C⁵⁺ beside a point charge of −1 at a separation of 0.15: a two-sided bound from Temple's inequality, and the terms that raise the lower bound

An electron moves around two fixed point charges on the z axis: A, of charge 6, at z = −0.075, and B, of charge −1, at z = 0.075. Its distances are a from A and b from B. E is the ground-state energy. In atomic units, without the constant Coulomb energy between A and B,
  H = −∇²/2 + V, with V = 1/b − 6/a.
The task is to bound E from both sides, without a basis set. Proved bounds are rounded outwards at each step, starting from unrounded values. The window and the final percentages come from the printed energies, and a number after “at most” is rounded up.

Use the prolate spheroidal coordinates λ = 20(a + b)/3 and μ = 20(a − b)/3, and let p = λ² − μ², so that λ ≥ 1, −1 ≤ μ ≤ 1 and V = 280μ/(3p) − 200λ/(3p). The lowest state is unique and has no nodes, so it is a function of λ and μ. With Δ = ∇²,
  |∇λ|² = 1600(λ² − 1)/(9p), |∇μ|² = 1600(1 − μ²)/(9p), ∇λ·∇μ = 0, Δλ = 3200λ/(9p), Δμ = −3200μ/(9p).

Let E₁ be the next level among states of this form, or the start of their continuum if there is none. On these states (H − E)(H − E₁) ≥ 0, as no level lies between. For a trial state with mean ⟨H⟩ < E₁ and variance σ² = ⟨H²⟩ − ⟨H⟩², that gives
  ⟨H⟩ − σ²/(E₁ − ⟨H⟩) ≤ E ≤ ⟨H⟩ (Temple's inequality).
E₁ may be replaced by a proved lower bound that is still above ⟨H⟩, but not by a variational estimate, which is too high. So first bound E₁ from below.

Leaving out the nonnegative term 1/b can only lower each level. What is left is K = −∇²/2 − 6/a. This is hydrogen-like, with levels −18/n², and among all states with this angular momentum about the axis there is one with n = 1 below those with n = 2. This proves E₁ ≥ −4.5.

So use E₁ ≥ −4.5. Now take ψ = P exp(−S). For any function g,
  H(g exp(−S)) = (Wg + ∇S·∇g − Δg/2) exp(−S), with W = V + ΔS/2 − |∇S|²/2.
The variance is the mean square of Hψ/ψ − ⟨H⟩, the deviation of the local energy. Each round shows how much of it lies in a few regions, but chooses its term by scanning a fixed list of 17 terms for P and 3 for S. A constant in a denominator is tried at two values, and the better is used. Terms are ranked by the lower bound that they give. The best term, one of the next four, the one with the lowest ⟨H⟩ and a few drawn at random are shortlisted and optimized more thoroughly, and the best of them is kept. A large variational calculation, which is no part of the proof, is done first to set the regions and the constants, to measure gains and to judge when to stop.
The tables below are only computed. Those of the shortlists use unrounded values, and leave out near-ties with the best. For each state that is kept, P is optimized again after S is rounded, and ⟨H⟩ and σ² are enclosed by quadrature with rigorous error bounds.

Start with S = 0.402λ + 0.507μ and P = 1. The local energy is
  W = −14.3648(λ² − 1)/p − 22.8488(1 − μ²)/p + 4.8λ/p + 3.2μ/p,
so its mean and variance follow from those of its terms, which are shown rounded:
  term | mean | covariances with the terms so far
  (λ² − 1)/p | 0.899296 | 0.021381
  (1 − μ²)/p | 0.100704 | −0.021381, 0.021381
  λ/p | 0.361517 | −0.028511, 0.028511, 0.074384
  μ/p | −0.051057 | 0.005284, −0.005284, −0.030789, 0.041353
Then ⟨H⟩ ≈ −13.64727 and σ² ≤ 0.696. Temple's correction is at most 0.696/9.14 ≤ 0.0762, which proves −13.7235 ≤ E ≤ −13.6472.

Round 1. Of five regions, which may overlap, those with the most variance are:
  region | probability | share of σ² | mean deviation there
  a < 0.1 | 10% | 45% | −0.6
  b < 0.1 | 3% | 52% | 0.3
  μ > 0.6 | 7% | 43% | 1.0
With S = αλ + βμ, some shortlisted terms for P have these values of ∇S·∇g − Δg/2:
  g = λμ²: (1600λ(2μ² − 1) + 3200βλ(μ − μ³) + 1600αμ²(λ² − 1))/(9p)
  g = μ⁶: (4800(7μ⁶ − 5μ⁴) + 9600β(μ⁵ − μ⁷))/(9p)
  g = μ²: (1600(3μ² − 1) + 3200β(μ − μ³))/(9p)
  g = λ²: (1600(1 − 3λ²) + 3200α(λ³ − λ))/(9p)
  g = μ³: (4800(2μ³ − μ) + 4800β(μ² − μ⁴))/(9p)
With all the parameters optimized again for each shortlisted term:
  term | its coefficient | ⟨H⟩ | σ² | lower bound
  λμ² in P | −0.011 | −13.64530 | 0.285 | −13.6765
  μ⁶ in P | −0.0045 | −13.64721 | 0.495 | −13.7013
  μ² in P | −0.016 | −13.64612 | 0.124 | −13.6597
  λ² in P | 0.0018 | −13.64211 | 0.695 | −13.7181
  μ³ in P | 0.0036 | −13.64745 | 0.659 | −13.7194
Keep μ² in P, although μ³ in P gives a lower ⟨H⟩. Rounded, S = 0.408λ + 0.519μ and P = 1 − 0.016μ².
Then ⟨H⟩ ≈ −13.64593 and σ² ≤ 0.127. Temple's correction is at most 0.127/9.14 ≤ 0.0139, which proves −13.6599 ≤ E ≤ −13.6459.

Round 2. Of five regions, which may overlap, those with the most variance are:
  region | probability | share of σ² | mean deviation there
  a < 0.1 | 10% | 30% | 0.27
  b < 0.1 | 3% | 19% | −0.22
  λ > 7.19 | 8% | 18% | −0.55
With S = αλ + βμ, some shortlisted terms for P have these values of ∇S·∇g − Δg/2:
  g = μ: (1600β(1 − μ²) + 1600μ)/(9p)
  g = μ⁴: (3200(5μ⁴ − 3μ²) + 6400β(μ³ − μ⁵))/(9p)
  g = 1/(2 + λ): (1600α(1 − λ²)/(2 + λ)² + 1600λ/(2 + λ)² + 1600(1 − λ²)/(2 + λ)³)/(9p)
  g = 1/λ²: (4800/λ⁴ + 3200α/λ³ − 1600/λ² − 3200α/λ)/(9p)
With all the parameters optimized again for each shortlisted term:
  term | its coefficient | ⟨H⟩ | σ² | lower bound
  μ in P | −0.19 | −13.646025 | 0.105 | −13.65754
  μ⁴ in P | 0.0015 | −13.646174 | 0.119 | −13.65919
  1/(2 + λ) in P | 0.16 | −13.650323 | 0.0212 | −13.65264
  1/λ² in P | 0.0055 | −13.648653 | 0.0568 | −13.65486
Keep 1/(2 + λ) in P. Rounded, S = 0.396λ + 0.518μ and P = 1 − 0.018μ² + 0.163/(2 + λ).
Then ⟨H⟩ ≈ −13.650343 and σ² ≤ 0.0216. Temple's correction is at most 0.0216/9.15 ≤ 0.00237, which proves −13.65272 ≤ E ≤ −13.65034.

Round 3. Of five regions, which may overlap, those with the most variance are:
  region | probability | share of σ² | mean deviation there
  a < 0.1 | 10% | 38% | 0.04
  b < 0.1 | 3% | 51% | −0.18
  μ > 0.6 | 7% | 34% | 0.06
With S = αλ + βμ, some shortlisted terms for P have these values of ∇S·∇g − Δg/2:
  g = 1/(10 + λ): (1600α(1 − λ²)/(10 + λ)² + 1600λ/(10 + λ)² + 1600(1 − λ²)/(10 + λ)³)/(9p)
  g = μ⁵: (8000(3μ⁵ − 2μ³) + 8000β(μ⁴ − μ⁶))/(9p)
With all the parameters optimized again for each shortlisted term:
  term | its coefficient | ⟨H⟩ | σ² | lower bound
  μ⁴ in P | 0.0011 | −13.6503219 | 0.0189 | −13.65239
  μ⁶ in P | 0.00061 | −13.6503215 | 0.0193 | −13.65243
  μ³ in P | −0.0031 | −13.6503535 | 8.91×10⁻⁴ | −13.650451
  1/(10 + λ) in P | no gain (meaning under about 1% of what is left to gain)
  μ⁵ in P | −0.0017 | −13.6503466 | 0.00551 | −13.650949
Keep μ³ in P. Rounded, S = 0.3966λ + 0.5156μ and P = 1 − 0.0193μ² + 0.156/(2 + λ) − 0.0031μ³.
Then ⟨H⟩ ≈ −13.65035210 and σ² ≤ 9.15×10⁻⁴. Temple's correction is at most 9.15×10⁻⁴/9.15 ≤ 1.00×10⁻⁴, which proves −13.6504522 ≤ E ≤ −13.6503521.

Round 4. Of five regions, which may overlap, those with the most variance are:
  region | probability | share of σ² | mean deviation there
  a < 0.1 | 10% | 15% | −0.006
  λ > 7.19 | 8% | 43% | −0.065
  μ < −0.92 | 8% | 13% | −0.003
With S = αλ + βμ, some shortlisted terms for P have these values of ∇S·∇g − Δg/2:
  g = λ: (1600α(λ² − 1) − 1600λ)/(9p)
  g = μ²/λ: (1600(4μ² − 1)/λ − 1600μ²(λ² − 1)/λ³ + 3200β(μ − μ³)/λ − 1600αμ²(λ² − 1)/λ²)/(9p)
With all the parameters optimized again for each shortlisted term:
  term | its coefficient | ⟨H⟩ | σ² | lower bound
  1/(10 + λ) in P | 0.73 | −13.65039278 | 3.23×10⁻⁴ | −13.6504281
  μ³ in S | −0.020 | −13.65035801 | 6.87×10⁻⁴ | −13.6504330
  λ in P | 0.0037 | −13.65035238 | 8.82×10⁻⁴ | −13.6504488
  λ² in P | 0.00022 | −13.65038999 | 3.18×10⁻⁴ | −13.6504247
  μ⁴ in P | −0.00042 | −13.65035758 | 6.02×10⁻⁴ | −13.6504234
  μ²/λ in P | −0.00074 | −13.65036377 | 6.42×10⁻⁴ | −13.6504340
Keep μ⁴ in P, although 1/(10 + λ) in P gives a lower ⟨H⟩. Rounded, S = 0.3965λ + 0.5154μ and P = 1 − 0.0189μ² + 0.158/(2 + λ) − 0.00325μ³ − 0.0004μ⁴.
Then ⟨H⟩ ≈ −13.65035759 and σ² ≤ 6.06×10⁻⁴. Temple's correction is at most 6.06×10⁻⁴/9.15 ≤ 6.63×10⁻⁵, which proves −13.6504239 ≤ E ≤ −13.6503575.
The last table's best bound is within the search's tolerance of the large calculation's E, so stop here.

The window is 6.6×10⁻⁵ wide, at most 4.9×10⁻⁶ of the binding energy below the continuum at 0. The large variational calculation gives E ≈ −13.6503949 and E₁ ≤ −3.1 (computed). So 44% of the window lies below E, and a better bound on E₁ could cut Temple's correction by at most 14%.